Frustrating spins 1/2 on a cuboctahedron

All 12 sites have spin s = 1/2. H = Σ J Sᵢ·Sⱼ over 24 bonds:
J = 4 on 1–2, 1–6, 2–3, 3–5, 4–5, 4–9, 6–7, 7–8, 8–12, 9–10, 10–11, 11–12
J = −1 on 1–3, 1–7, 3–4, 4–10, 7–12, 10–12
J = x on 2–8, 2–9, 5–6, 5–11, 6–11, 8–9
As x rises from 0, bound the first point x* at which the ground state's total spin changes.

Bounds are rounded outwards (lower ones down, upper ones up), and the intercepts and slopes of the states' lines are rounded up.

Write H = A + xB. For x ≤ 0, Lieb–Mattis applies to the sublattices {1,3,4,7,10,12} and {2,5,6,8,9,11}, of spins 6×1/2 = 3 and 6×1/2 = 3, so S = 0. Let E be the lowest energy with S = 0, and F that of the other 6 sectors. Certified diagonalization (<0.1 s) gives, at x = 0:
S | multiplets | energy ≥ | slope ⟨B⟩ ≤
0 | 132 | −22.701 | 0.794
1 | 297 | −21.207 | 0.652
2 | 275 | −17.384 | 0.826
3 | 154 | −11.856 | 1.075
The 3 sectors left out have energy ≥ −5.088.

Split B into solvable pieces, with S(…) summing spins:
  0.5 S(2,8,9)² ≥ 0.5×(1/2)×(3/2) = 0.375; likewise S(5,6,11)²
Subtract the squares' s(s+1) terms, 3×0.75 = 2.25. So B ≥ 2×0.375 − 2.25 = −1.5. By Weyl, F ≥ −21.207 − 1.5x while E's state at x = 0 gives E ≤ −22.7 + 0.794x, so x* ≥ 1.493/2.294 ≥ 0.650.

E and F are concave, so they lie above their chords and below their states' lines ⟨A⟩ + x⟨B⟩. The spin holds while one of E's lines is under F's chords, and has changed once one of F's lines is under E's chords.
x = 2: E ≥ −21.472 with line −22.283 + 0.407x, and F ≥ −20.538 (S = 1) with line −20.468 − 0.034x.
  [0, 2] is safe: at worst, at 2, −21.469 < −20.538.

So S = 0 for every x up to 2, and x* is larger, if it exists. Classical spins start to cant near 0.889. Further diagonalization finds a ground state with S = 0 at x = 3, 5 and 10.